Two fermions and an impurity in a one-dimensional trap

Two identical fermions A of mass 1 and an atom B of mass 3 move on a continuous line, each in a harmonic trap with ħ = ω = 1. Pairs repel by gδ(x − x′), with g(AB) = 3. E is the third level of even parity of the internal motion, without the centre of mass's ½.

Bounds are rounded outwards (lower ones down, upper ones up). Gaps come from the printed numbers.

In mass-scaled coordinates this is a plane oscillator, where a pair of reduced mass μ makes a δ line of strength γ = g√μ: 3√(3/4) = 2.5981 for AB. Each ordering fills a wedge of angle φ, with cos²φ = (1/2) × (3/4)/1² = 3/8 (52.24°) for AAB and cos²φ = (3/4) × (3/4)/3² = 1/16 (75.52°) for ABA. Free levels are 3, 5, 5, 7, 7, 7, 9, 9, …, and hard cores on all three pairs give 3 + 180°/52.24° in AAB, so 5 ≤ E ≤ 6.446.

In the free states with (3, 1) and (1, 3) quanta along and across AA, √π V = 2 × 2.5981 × [[0.3131, 0.2582], [0.2582, 0.4596]] ≈ [[1.627, 1.342], [1.342, 2.388]], with eigenvalues 0.613 and 3.402, so first order estimates 5 + 3.402/√π = 6.919, beyond even the hard-core value.

Weinstein weakens each line by letting it act on only n Hermite modes. With G their free resolvent, each negative eigenvalue of 1/γ + G(ε) is a level lifted above ε. Take ε = 5.34 and the mode exp(−x²/2), which leaves 4.84 for the motion across. On one line G = Γ(−2.17)/2Γ(−1.67) = −0.5421. Between lines √π G = Σⱼ C(2j, j) 4⁻ʲ cos²ʲφ/(2j + 1 − ε):
AB and the other AB: −1/4.34 − (1/32)/2.34 − (3/2048)/0.34 + 7.63×10⁻⁵/1.66 + 4.17×10⁻⁶/3.66 + …, so the whole series gives G = −0.1399.
On the normalized difference of the AB modes, 1/γ + G = 0.3849 − 0.5421 + 0.1399 ≈ −0.017. Of three free levels under 5.34, two can stay, so E ≥ 5.34. At 5.39, 0.069 lifts zero of three, too few.

Rayleigh–Ritz with polynomials in each wedge's polar coordinates gives upper bounds. Gaps are relative to the shift from 5, about 0.939.
n | trial functions | lower | upper | gap | time
1 | hard cores | 5.34 | 6.45 | 118% | 40 ms
2 | hard cores | 5.46 | 6.45 | 105% | 40 ms
4 | 36 | 5.938 | 5.952 | 1.5% | 50 ms
8 | 78 | 5.939306 | 5.939322 | 0.0017% | 60 ms
16 | 170 | 5.93932035 | 5.93932121 | 9.2×10⁻⁵% | 70 ms
So 5.93932035 ≤ E ≤ 5.93932121.

The same methods enclose the other low levels of this symmetry.
level | free | bounds (lower at n = 8) | all cores hard
lowest | 3 | [3.989203, 3.989207] | 1 + 180°/52.24° ≈ 4.446 in AAB
second | 5 | [5.312577, 5.312578] | 1 + 360°/75.52° ≈ 5.767 in ABA
fourth | 7 | [7.274372, 7.274376] | 3 + 360°/75.52° ≈ 7.767 in ABA
fifth | 7 | [7.474429, 7.474431] | 1 + 360°/52.24° ≈ 7.891 in AAB
sixth | 7 | [7.899865, 7.899918] | 5 + 180°/52.24° ≈ 8.446 in AAB

Scaling all couplings:
g(AB) | lower at n = 16 | upper
0.3 | 5.1765252 | 5.1765253
1.5 | 5.6476271 | 5.6476275
6 | 6.1729967 | 6.1729982
30 | 6.3927225 | 6.3927241